Whole electrons as constraints: BeO⁺ as its bond stretches, (7e, 8o)

The bond length is set to r = 1.46, 2.9, 3.7 and 4.7 Å. At each point H is the Coulomb Hamiltonian of 7 electrons in the 8 active orbitals of a ²B₁ CASSCF/def2-SVP solution, with 2 inner orbitals (2 a₁) kept full. This finite model is defined by its integrals in double precision, and its lower bounds say nothing about the continuum.

The active orbitals are rotated to diagonalize their Löwdin population on one side of the bond, A (Be), assigned to A if that exceeds ½, and made natural within each side. At 4.7 Å, A has orbital 1 of these (C2v labels), where outer means beyond the valence shells:
1 (a₁): Be 2sσ
2 (a₁): O 2sσ
3 (b₂): O 2pπ
4 (a₁): O 2pσ
5 (b₁): O 2pπ
6 (b₂): outer O pπ
7 (a₁): outer O sσ
8 (b₁): outer O pπ

E(r) is H's lowest doublet eigenvalue, in millihartree (mEh) from −89.138 hartree, and the stretching energy is E(4.7 Å) − E(1.46 Å). Do the density-matrix lower bounds share out fractions of an electron, and what does it buy to forbid that?

Energy bounds are rounded outwards (lower ones down, upper ones up). The gaps and percentages that follow come from the printed numbers.

⟨H⟩ is linear in the one- and two-electron density matrices (the moments), so its minimum under conditions that every state obeys is a lower bound, here certified in interval arithmetic. The minimizing moments are called the optimum. With annihilators a, occupations n = a†a and their total N, ⟨B†B⟩ ≥ 0 for any linear combination B of monomials aa (D), a†a† (Q) or a†a (G). For aaa (T1) or a†aa (T2), the three-electron terms cancel in ⟨B†B + BB†⟩ ≥ 0. With S_z = S = 1/2, the sum rules are ⟨X(N↑ − 4)⟩ = ⟨X(N↓ − 3)⟩ = ⟨XS₊⟩ = 0 for X = 1 or a†a.

A count K, meaning a sum of occupations with integer coefficients, has integer eigenvalues, so ⟨(K − j)(K − j − 1)⟩ ≥ 0 for every whole j. This cut is linear in the moments. It says that if ⟨K⟩ has the fractional part f, then K's variance is at least f(1 − f), where G only asks for 0.

Full CI gives a numerically exact trial state Ψ, and a stretching energy of 118.149 mEh. Each lower bound below is followed by its gap to the trial energy, as a share of that. N_A counts the active electrons on A, and is listed by its mean and variance (rounded and uncertified).
r | E ≤ | N_A in Ψ | E ≥ by DQG | its N_A | E ≥ by DQG+T1+T2 | its N_A
1.46 Å | −0.268 | 1.301, 0.645 | −15.62 (13%) | 1.201, 0.606 | −0.659 (0.33%) | 1.300, 0.643
2.9 Å | 114.116 | 1.003, 0.024 | 97.32 (14%) | 1.007, 0.028 | 113.689 (0.36%) | 1.003, 0.024
3.7 Å | 117.512 | 1.001, 0.002 | 101.53 (14%) | 1.004, 0.005 | 117.132 (0.32%) | 1.001, 0.002
4.7 Å | 117.881 | 1.000, 0.000 | 102.00 (13%) | 1.003, 0.003 | 117.504 (0.32%) | 1.000, 0.000
At 4.7 Å neither optimum clearly breaks the cut for N_A, but other counts can still be too sharp. (A's number of orbitals is 1 at 4.7 Å but 2 at 1.46 Å, which shifts N_A between rows by itself.)

At 4.7 Å, Ψ has the leading weights |12211000⟩ 0.984, |12011200⟩ 0.0033, |11111110⟩ 0.0031, |12110101⟩ 0.0029 (digits are occupations), and the mean occupations 1.00, 1.99, 1.99, 1.00, 1.00, 0.01, 0.01, 0.01. The DQG optimum has 1.00, 1.99, 1.52, 1.00, 1.44, 0.01, 0.01, 0.01. A search over coefficients 0 and ±1 now adds, at first one at a time, cuts that are violated by over 0.001 (n with no arrow counts both spins). Each line describes the optimum under the cuts above it, only the first few are shown, and a sum marked ≈ was taken before rounding. From DQG, each line's cut is the best of up to six tried.

From DQG, where E ≥ 102.00:
K = n₂ + n₃ + n₄ + n₅ + n₆↑ + n₇↑ + n₈↑ − n₁ has the mean 4.976 and the variance 0.005, below 0.976×0.024 = 0.023 (in Ψ, 4.987 and 0.014). Imposing ⟨(K − 4)(K − 5)⟩ ≥ 0 gives E ≥ 102.37, with 2.3% of the gap closed.
K = n₂↑ + n₃ + n₅ + n₈↓ − n₁ − n₂↓ has the mean 1.972 and the variance 0.015, below 0.972×0.028 = 0.027 (in Ψ, 1.984 and 0.037). Imposing ⟨(K − 1)(K − 2)⟩ ≥ 0 gives E ≥ 102.41, with 2.6% of the gap closed so far.
K = n₁↓ + n₃↓ + n₅↓ − n₄↑ has the mean 0.9824 and the variance 0.0114, below 0.9824×0.0176 = 0.0173 (in Ψ, 0.9932 and 0.0106). Imposing ⟨K(K − 1)⟩ ≥ 0 gains next to nothing.
K = n₄ + n₅ + n₈ has the mean 2.4525 and the variance 0.2403, below 0.4525×0.5475 = 0.2477 (in Ψ, 2.0008 and 0.0020). Imposing ⟨(K − 2)(K − 3)⟩ ≥ 0 gains next to nothing.

At 2.9 Å, the orbitals are 1 [Be 2sσ, a₁], 2 [O 2sσ, a₁], 3 [O 2pπ, b₂], 4 [O 2pσ, a₁], 5 [O 2pπ, b₁], 6 [outer O pπ, b₂], 7 [outer O sσ, a₁] and 8 [outer O pπ, b₁], with the first on A. Ψ has the leading weights |12211000⟩ 0.960, |22201000⟩ 0.011, |02221000⟩ 0.010, |12011200⟩ 0.0033, and the mean occupations 1.00, 1.99, 1.98, 1.00, 1.00, 0.01, 0.01, 0.01. The DQG optimum has 1.01, 1.98, 1.54, 1.01, 1.42, 0.01, 0.01, 0.01.

From DQG, where E ≥ 97.32:
K = n₂↑ + n₃ + n₅ + n₆↓ + n₈↓ − n₂↓ has the mean 2.971 and the variance 0.015, below 0.971×0.029 = 0.028 (in Ψ, 2.990 and 0.022). Imposing ⟨(K − 2)(K − 3)⟩ ≥ 0 gives E ≥ 97.40, with 0.5% of the gap closed.
K = n₃↓ + n₅↓ − n₁↑ has the mean 0.7842 and the variance 0.1605, below 0.7842×0.2158 = 0.1692 (in Ψ, 0.7920 and 0.1697). Imposing ⟨K(K − 1)⟩ ≥ 0 gives E ≥ 97.44, with 0.7% of the gap closed so far.
K = n₅ + n₈↑ has the mean 1.4239 and the variance 0.2403, below 0.4239×0.5761 = 0.2442 (in Ψ, 0.9999 and 0.0022). Imposing ⟨(K − 1)(K − 2)⟩ ≥ 0 gains next to nothing.

The lower bounds after up to 47 such cuts each (at most 12 a round), with the share of each gap that the cut for N_A alone closes, and that all of them close (– if the search found none violated by over 0.001 at the start, or there was no gap):
r | DQG and cuts | N_A alone | all cuts | DQG+T1+T2 and cuts | N_A alone | all cuts
1.46 Å | −15.60 (13%) | – | 0.1% | −0.659 (0.33%) | – | –
2.9 Å | 97.58 (14%) | – | 1.5% | 113.689 (0.36%) | – | –
3.7 Å | 102.12 (13%) | – | 3.7% | 117.132 (0.32%) | – | –
4.7 Å | 102.83 (13%) | – | 5.2% | 117.504 (0.32%) | – | –

At 4.7 Å, DQG with cuts (58 s, the whole search included) is still looser than DQG+T1+T2 without (21 s). In this orbital space the stretching energy is at least 102.00 − (−0.268) = 102.268 mEh by DQG, and at least 117.504 − (−0.268) = 117.772 by DQG+T1+T2.